Ising model on the pyrochlore lattice, with J₁, J₂, J₃, J₃′, J₄ and J₅

The infinite pyrochlore lattice has sites (0,0,0), (1,1,0), (1,0,1), (0,1,1), repeated with periods (2,2,0), (2,0,2) and (0,2,2), with metric R² = x² + y² + z². Each site has a spin σ = ±1, and H = Σ J σᵢσⱼ, counting each pair once, with couplings labelled by symmetry class.

class | R² | example | pairs per site
1 | 2 | (0,0,0) to (1,1,0) | 3
2 | 6 | (0,0,0) to (2,−1,1) | 6
3 | 8 | (0,0,0) to (−2,2,0), no site at its midpoint | 3
3′ | 8 | (0,0,0) to (2,2,0), a site at its midpoint | 3
4 | 10 | (0,0,0) to (−3,1,0) | 6
5 | 14 | (0,0,0) to (3,2,1) | 12

Bound the ground-state energy per site, E₀, for (J₁, J₂, J₃, J₃′, J₄, J₅) = (10, −4, 4, 4, −1, 1), (−6, −2, −1, −3, 3, 1), (3, 1, 1, 3, −2, 2) and (12, 2, 2, 3, −1, 1).

With spatial averages C = ⟨σᵢσⱼ⟩, the energy per site is E = 3J₁C₁ + 6J₂C₂ + 3J₃C₃ + 3J₃′C₃′ + 6J₄C₄ + 12J₅C₅. An inequality that holds in every state of a small cluster can be averaged over all the cluster's symmetry images. That makes it a linear constraint on these moments in any configuration, periodic or not. Below, a, b, c, … are the values on a cluster's sites, in order, and brackets give the classes of their pairs. Each step adds a constraint that the last optimum violates, and minimizes E again. The steps were picked from a wider search, with the final certificate known.

For (10, −4, 4, 4, −1, 1), E = 30C₁ − 24C₂ + 12C₃ + 12C₃′ − 6C₄ + 12C₅. Term by term, E ≥ −96 at the moments (C₁, C₂, C₃, C₃′, C₄, C₅) = (−1, 1, −1, −1, 1, −1).
On the triangle a (2,2,0), b (0,1,1), c (2,0,2) [ab, bc in class 2; ac in 3], ⟨(a−b+c)²⟩ = 3 − 4C₂ + 2C₃ ≥ 1, as the sum is odd, so L₁ = 1 − 2C₂ + C₃ ≥ 0. It was −2 at the last optimum; now linear programming gives E ≥ −72 at (−1, 1, 1, −1, 1, −1).
On the straight row a (0,0,0), b (1,1,0), c (2,2,0) [ab, bc in 1; ac in 3′], (a+b+c)² ≥ 1 gives L₂ = 1 + 2C₁ + C₃′ ≥ 0. It was −2; now E ≥ −48 at (−1, 1, 1, 1, 1, −1).
On (0,0,0), (−1,3,0), (−3,0,1) [ab, ac in 4; bc in 5], (b+c−a)² ≥ 1 gives L₃ = 1 − 2C₄ + C₅ ≥ 0. It was −2; now E ≥ −42 at (−1, 1, 1, 1, 0, −1).
On (0,0,0), (1,1,0), (1,0,1) [all pairs in class 1], (a+b+c)² ≥ 1 gives L₄ = 1 + 3C₁ ≥ 0. It was −2; now E ≥ −38 at (−1/3, 1, 1, −1/3, 0, −1).
On (−1,0,−1), (2,2,0), (0,1,1) [ac, bc in 2; ab in 5], (a+b−c)² ≥ 1 gives L₅ = 1 − 2C₂ + C₅ ≥ 0. It was −2, but (−1/3, 0, −1, −1/3, 0, −1) still reaches −38.
On (0,0,0), (−2,2,0), (−2,0,2) [all pairs in class 3], (a+b+c)² ≥ 1 gives L₆ = 1 + 3C₃ ≥ 0. It was −2; now E ≥ −32 at (−1/3, 1/3, −1/3, −1/3, 1/3, −1/3).
On a (3,0,−1), b (3,−1,0), c (2,2,0), d (0,1,1), e (2,0,2), add these lines, whose means follow the arrows:
  ab → C₁
  −(ac + be + cd + de) → −4C₂
  ce → C₃
  −(ae + bc) → −2C₄
  ad + bd → 2C₅
Over 2⁵ states the least sum is −2, so L₇ = 2 + C₁ − 4C₂ + C₃ − 2C₄ + 2C₅ ≥ 0. It was −4/3; now E ≥ −28 at (−1/3, 1/3, −1/3, −1/3, −1/3, −1/3).
On a (2,−2,0), b (3,−1,0), c (0,0,0), d (1,1,0), e (0,1,1) [ab, cd, ce, de in 1; ac, bd in 3; ad, bc in 4; ae, be in 5], ⟨(a+b+c+d+e)²⟩ = 5 + 8C₁ + 4C₃ + 4C₄ + 4C₅ ≥ 1, so L₈ = 1 + 2C₁ + C₃ + C₄ + C₅ ≥ 0. It was −2/3; now E ≥ −136/5 at (−1/15, 1/3, −1/3, −13/15, −1/5, −1/3).
On (0,0,0), (2,2,0), (2,0,2) [bc in 3; ab, ac in 3′], (a+b+c)² ≥ 1 gives L₉ = 1 + C₃ + 2C₃′ ≥ 0. It was −16/15; now E ≥ −26 at (−1/3, 1/3, −1/3, −1/3, 0, 0).
The certificate is E + 26 = 3L₁ + (39/4)L₂ + (1/8)L₆ + (9/2)L₇ + 3L₈ + (9/8)L₉, in which no term is negative. From above, a search of periodic cells suggests σ = −1 only at (0,0,0), (0,1,1), (2,0,2), (1,3,2), (3,0,3), (0,3,3), (1,1,4), (1,0,5), with periods (4,0,0), (0,4,0), (2,2,4) (16-site cell). Per cell 32 of 48, 32 of 96, 32 of 48, 32 of 48, 48 of 96 and 96 of 192 pairs are antiparallel, which matches the optimum, so E₀ = −26.
Relative to the ordering energy (a uniformly random configuration’s energy minus this one’s), 26, the gap went 269%, 177%, 85%, 62%, 46%, 46%, 23%, 7.7%, 4.6%, 0, and dropping one constraint reopens it to 7.7% (L₁), 4.6% (L₂), 23% (L₇), 7.7% (L₈) or 4.6% (L₉). Dropping just L₆ costs nothing. For general couplings the multipliers are 3J₄ − 3J₂ − 6J₅ on L₁, (6J₁ − 9J₄ − 30J₅)/4 on L₂, (2J₁ + 8J₂ + 8J₃ − 4J₃′ − 15J₄ − 18J₅)/8 on L₆, (6J₅ − 3J₄)/2 on L₇, 3J₄ + 6J₅ on L₈ and (12J₃′ + 9J₄ + 30J₅ − 6J₁)/8 on L₉. Varying J₅ alone, the proof holds for 7/10 ≤ J₅ ≤ 19/18.

For (−6, −2, −1, −3, 3, 1), E = −18C₁ − 12C₂ − 3C₃ − 9C₃′ + 18C₄ + 12C₅. With L₁ to L₉, E ≥ −60 at (1, 0, 1, 1, −1, −1).
On (3,−1,0), (0,0,0), (1,0,1) [bc in 1; ac in 2; ab in 4], (a+b−c)² ≥ 1 gives L₁₀ = 1 − C₁ − C₂ + C₄ ≥ 0. It was −1; now E ≥ −48 at (1, −1, 1, 1, −1, −1).
On (−2,−2,0), (0,0,0), (1,0,1) [bc in 1; ab in 3′; ac in 5], (a−b+c)² ≥ 1 gives L₁₁ = 1 − C₁ − C₃′ + C₅ ≥ 0. It was −2; now E ≥ −33 at (0, 0, 1, 0, −1, −1).
On the sites of L₃, (a+b+c)² ≥ 1 gives L₁₂ = 1 + 2C₄ + C₅ ≥ 0. It was −2; now E ≥ −27 at (0, 1/2, 1, 1, −1/2, 0).
On (3,0,−1), (0,0,0), (2,2,0) [ac in 2; bc in 3′; ab in 4], (a+b−c)² ≥ 1 gives L₁₃ = 1 − C₂ − C₃′ + C₄ ≥ 0. It was −1; now E ≥ −26 at (1/3, 1/3, 1, 1/3, −1/3, −1/3).
On (3,−1,0), (0,0,0), (1,1,0) [bc in 1; ac in 3; ab in 4], (a+b−c)² ≥ 1 gives L₁₄ = 1 − C₁ − C₃ + C₄ ≥ 0. It was −2/3; now E ≥ −24 at (1/3, 1/3, 1/3, 1/3, −1/3, −1/3).
On a (4,0,0), b (1,1,0), c (2,2,0), d (2,−1,1), e (1,0,1) [bc, be, de in 1; ad, bd, ce in 2; ac in 3; ab, ae, cd in 4], ⟨(a+b−c−d+e)²⟩ = 5 − 2C₁ − 6C₂ − 2C₃ + 6C₄ ≥ 1, so L₁₅ = 2 − C₁ − 3C₂ − C₃ + 3C₄ ≥ 0. It was −2/3; now E ≥ −114/5 at (3/5, 1/5, 1/5, −1/5, −1/5, −3/5).
On a (1,2,−1), b (−1,−1,0), c (0,0,0), d (1,1,0), e (2,0,2) [ad, bc, cd in 1; ac, de in 2; bd, ce in 3′; ab, ae, be in 5], ⟨(a+b−c−d+e)²⟩ = 5 − 2C₁ − 4C₂ − 4C₃′ + 6C₅ ≥ 1, so L₁₆ = 2 − C₁ − 2C₂ − 2C₃′ + 3C₅ ≥ 0. It was −2/5; now E ≥ −68/3 at (5/9, 1/9, 1/9, 1/9, −1/3, −1/3).
On a (2,1,−1), b (−1,−1,0), c (0,0,0), d (−1,2,1), e (2,0,2), add:
  −bc → −C₁
  −(ac + cd) → −2C₂
  −ce → −C₃′
  ae + bd → 2C₄
  ab + ad + be + de → 4C₅
Over 2⁵ states the least sum is −2, so L₁₇ = 2 − C₁ − 2C₂ − C₃′ + 2C₄ + 4C₅ ≥ 0. It was −8/9; now E ≥ −45/2 at (1/2, 0, 0, 1/2, −1/2, 0).
The certificate is E + 45/2 = 6L₁₀ + (141/16)L₁₁ + (39/16)L₁₂ + (9/8)L₁₄ + (15/8)L₁₅ + (3/16)L₁₇. Take σ = +1 only where x + y − z ≡ 0 mod 8 (8-site cell). Per cell 6 of 24, 24 of 48, 12 of 24, 6 of 24, 36 of 48 and 48 of 96 pairs are antiparallel, which matches the optimum, so E₀ = −45/2.
Relative to the ordering energy, 45/2, the gap went 167%, 113%, 47%, 20%, 16%, 6.7%, 1.3%, 0.74%, 0, and dropping one constraint reopens it to 8.9% (L₁₀), 20% (L₁₁), 4.4% (L₁₂), 6.7% (L₁₄) or 0.74% (L₁₇). Dropping just L₁₅ costs nothing. As C₄ = −1/2 + (3/16)L₁₁ + (9/16)L₁₂ − (1/8)L₁₄ + (1/8)L₁₅ − (3/16)L₁₇, any configuration within ε of E₀ has −1/2 − ε ≤ C₄ ≤ −1/2 + (3/13)ε.

For (3, 1, 1, 3, −2, 2), E = 9C₁ + 6C₂ + 3C₃ + 9C₃′ − 12C₄ + 24C₅. With L₁ to L₁₇, E ≥ −73/2 at (−1/6, −1, 1/3, −2/3, 0, −1).
On (3,1,−2), (0,0,0), (2,3,1) [all pairs in class 5], (a+b+c)² ≥ 1 gives L₁₈ = 1 + 3C₅ ≥ 0. It was −2; now E ≥ −25 at (−1/3, −1, −1/3, −1/3, 1/3, −1/3).
On a (0,−1,−1), b (0,0,0), c (1,1,0), d (−1,2,1), e (−2,0,2) [ab, bc in 1; ac, bd, cd, de in 2; be in 3; ad, ae, ce in 5], ⟨(a+b+c+d+e)²⟩ = 5 + 4C₁ + 8C₂ + 2C₃ + 6C₅ ≥ 1, so L₁₉ = 2 + 2C₁ + 4C₂ + C₃ + 3C₅ ≥ 0. It was −4; now E ≥ −21 at (0, −1/2, 1, −1, 1/3, −1/3).
On a (0,0,0), b (2,2,0), c (3,2,1), d (1,−1,2), e (3,1,2), add:
  bc + ce → 2C₁
  ad + be → 2C₂
  ab + de → 2C₃′
  ac + ae + bd + cd → 4C₅
Over 2⁵ states the least sum is −2, so L₂₀ = 1 + C₁ + C₂ + C₃′ + 2C₅ ≥ 0. It was −7/6; now E ≥ −81/5 at (−1/15, 1/15, −1/3, −1/3, 1/3, −1/3).
On a (2,0,−2), b (3,−1,0), c (0,0,0), d (2,2,0), e (2,−1,1), f (0,1,1), g (3,2,1), add:
  be + dg − cf → C₁
  −(ab + ce + df) → −3C₂
  ac → C₃
  ad + cd + ef → 3C₃′
  −(ae + bc + bd + bg + de + eg + fg) → −7C₄
  ag + bf + cg − af → 2C₅
Over 2⁷ states the least sum is −3, so L₂₁ = 3 + C₁ − 3C₂ + C₃ + 3C₃′ − 7C₄ + 2C₅ ≥ 0. It was −8/5; now E ≥ −15 at (−1/3, −1/15, −1/15, 1/15, 1/3, −1/3).
The certificate is E + 15 = (3/4)L₃ + (9/4)L₁₈ + (3/2)L₁₉ + (9/2)L₂₀ + (3/2)L₂₁. Take σ = −1 only where y ≡ 0, 3 mod 4 (8-site cell). Per cell 8 of 24, 32 of 48, 16 of 24, 16 of 24, 16 of 48 and 64 of 96 pairs are antiparallel, and the moments are (1/3, −1/3, −1/3, −1/3, 1/3, −1/3), so E₀ = −15.
Relative to the ordering energy, 15, the gap went 143%, 67%, 40%, 8.0%, 0, and dropping one constraint reopens it to 5.6% (L₃), 7.5% (L₁₈), 4.4% (L₁₉), 34% (L₂₀) or 8.0% (L₂₁). The simpler choice of σ = −1 only where y ≡ 1 mod 2 (4-site cell) has moments (−1/3, −1/3, 1, 1, −1/3, −1/3), so the certificate's nonzero terms are L₃ = 4/3, L₂₀ = 2/3 and L₂₁ = 28/3, and it lies (3/4)·(4/3) + (9/2)·(2/3) + (3/2)·(28/3) = 18 above the lower bound.

For (12, 2, 2, 3, −1, 1), E = 36C₁ + 12C₂ + 6C₃ + 9C₃′ − 6C₄ + 12C₅. With L₁ to L₂₁, E ≥ −157/7 at (−1/3, −1, −1/3, −1/3, 19/21, 1).
On a (2,1,−1), b (1,2,−1), c (0,0,0), d (1,1,0), e (2,2,0), f (2,−1,1), g (1,0,1), k (0,1,1), l (2,0,2), add:
  4dg + 2(ad + bd + cd + cg + de + dk + fg + gk + gl) + ab + ae + be + ck + fl → 27C₁
  2(ag + df + dl + eg) + ac + bc + bk + cf + ek + kl → 14C₂
  af + el → 2C₃
  2bg + ak + ce + cl + fk → 6C₃′
  al + ef → 2C₄
  bf + bl → 2C₅
Over 2⁹ states the least sum is −7, so L₂₂ = 7 + 27C₁ + 14C₂ + 2C₃ + 6C₃′ + 2C₄ + 2C₅ ≥ 0. It was −104/7; now E ≥ −163/10 at (−13/45, 1/90, −1/3, 59/270, 1/3, −1/3).
On a (3,0,−1), b (3,−1,0), c (0,0,0), d (2,2,0), e (2,−1,1), f (0,1,1), g (3,2,1), add:
  ab + be + dg − cf → 2C₁
  ae − (ad + ce + df) → −2C₂
  −ag → −C₃
  cd + ef → 2C₃′
  −(ac + bc + bd + bg + de + eg + fg) → −7C₄
  af + bf + cg → 3C₅
Over 2⁷ states the least sum is −3, so L₂₃ = 3 + 2C₁ − 2C₂ − C₃ + 2C₃′ − 7C₄ + 3C₅ ≥ 0. It was −22/135; now E ≥ −841/52 at (−4/13, 1/156, −1/3, 49/156, 1/3, −1/3).
On a (0,0,0), b (1,1,0), c (1,0,1), d (0,1,1), e (3,2,1), f (2,3,1), g (3,1,2), k (1,3,2), l (2,1,3), m (1,2,3), add:
  2(ab + ac + ad) + bc + bd + cd + ef + eg + fk + gl + km + lm → 15C₁
  be + bf + cg + cl + dk + dm + ek + el + fg + fm + gm + kl → 12C₂
  bg + bk + ce + cm + df + dl + em + fl + gk → 9C₃
  bl + bm + cf + ck + de + dg → 6C₄
  2(ae + af + ag + ak + al + am) → 12C₅
Over 2¹⁰ states the least sum is −6, so L₂₄ = 2 + 5C₁ + 4C₂ + 3C₃ + 2C₄ + 4C₅ ≥ 0. It was −46/39; now E ≥ −5127/341 at (−289/1023, 205/1023, −27/341, −87/341, 89/1023, −113/341).
On the sites of L₂₂, add:
  ab + ad + ae + bd + be + cd + cg + ck + de + dg + dk + fg + fl + gk + gl → 15C₁
  ac + ag + bc + bk + cf + df + dl + eg + ek + kl → 10C₂
  af + el → 2C₃
  ak + bg + ce + cl + fk → 5C₃′
  al + ef → 2C₄
  bf + bl → 2C₅
Over 2⁹ states the least sum is −4, so L₂₅ = 4 + 15C₁ + 10C₂ + 2C₃ + 5C₃′ + 2C₄ + 2C₅ ≥ 0. It was −160/1023; now E ≥ −20367/1357 at (−403/1357, 247/1357, −163/1357, −223/1357, 187/1357, −393/1357).
The certificate is E + 20367/1357 = (7341/6785)L₇ + (2016/6785)L₂₁ + (6231/6785)L₂₂ + (5958/6785)L₂₃ + (327/295)L₂₄ + (1143/6785)L₂₅. Take σ = −1 only at (1,2,−1), (0,3,−1), (0,0,0), (−2,2,0), (−1,3,0), (3,3,0), (0,1,1), (2,3,1), (1,4,1), (0,5,1), (2,0,2), (3,1,2), (0,2,2), (1,2,3), (1,1,4), (1,0,5), with periods (2,4,−2), (−2,4,2), (2,0,6) (32-site cell). Per cell 64 of 96, 80 of 192, 60 of 96, 48 of 96, 80 of 192 and 208 of 384 pairs are antiparallel, and the moments are (−1/3, 1/6, −1/4, 0, 1/6, −1/12), so −20367/1357 ≤ E₀ ≤ −27/2. The gap, (7341/6785)·(1/4) + (2016/6785)·(7/12) + (5958/6785)·(5/6) + (327/295)·(1/4) + (1143/6785)·(1/3) = 4095/2714, comes from L₇ = 1/4, L₂₁ = 7/12, L₂₃ = 5/6, L₂₄ = 1/4 and L₂₅ = 1/3. The search did not close it.
Relative to the ordering energy, 27/2, the gap went 66%, 21%, 20%, 11%, 11%, and dropping one constraint widens it to 13% (L₇), 12% (L₂₁), 14% (L₂₂), 15% (L₂₃) or 20% (L₂₄). Dropping another loses only 0.20% (L₂₅) of that energy. The simpler choice of σ = −1 only at (0,0,0), (1,5,0), (1,0,1), (3,2,1), (2,3,1), (0,5,1), (0,2,2), (1,3,2), with periods (2,0,2), (2,4,−2), (−2,4,2) (16-site cell) has moments (−1/3, 0, −1/3, 1/3, 1/3, 0), so the certificate's nonzero terms are L₇ = 2/3, L₂₁ = 1, L₂₃ = 1 and L₂₅ = 2/3, and it lies (7341/6785)·(2/3) + (2016/6785)·1 + (5958/6785)·1 + (1143/6785)·(2/3) = 2726/1357 above the lower bound.

The searches whose results were kept took 3 s.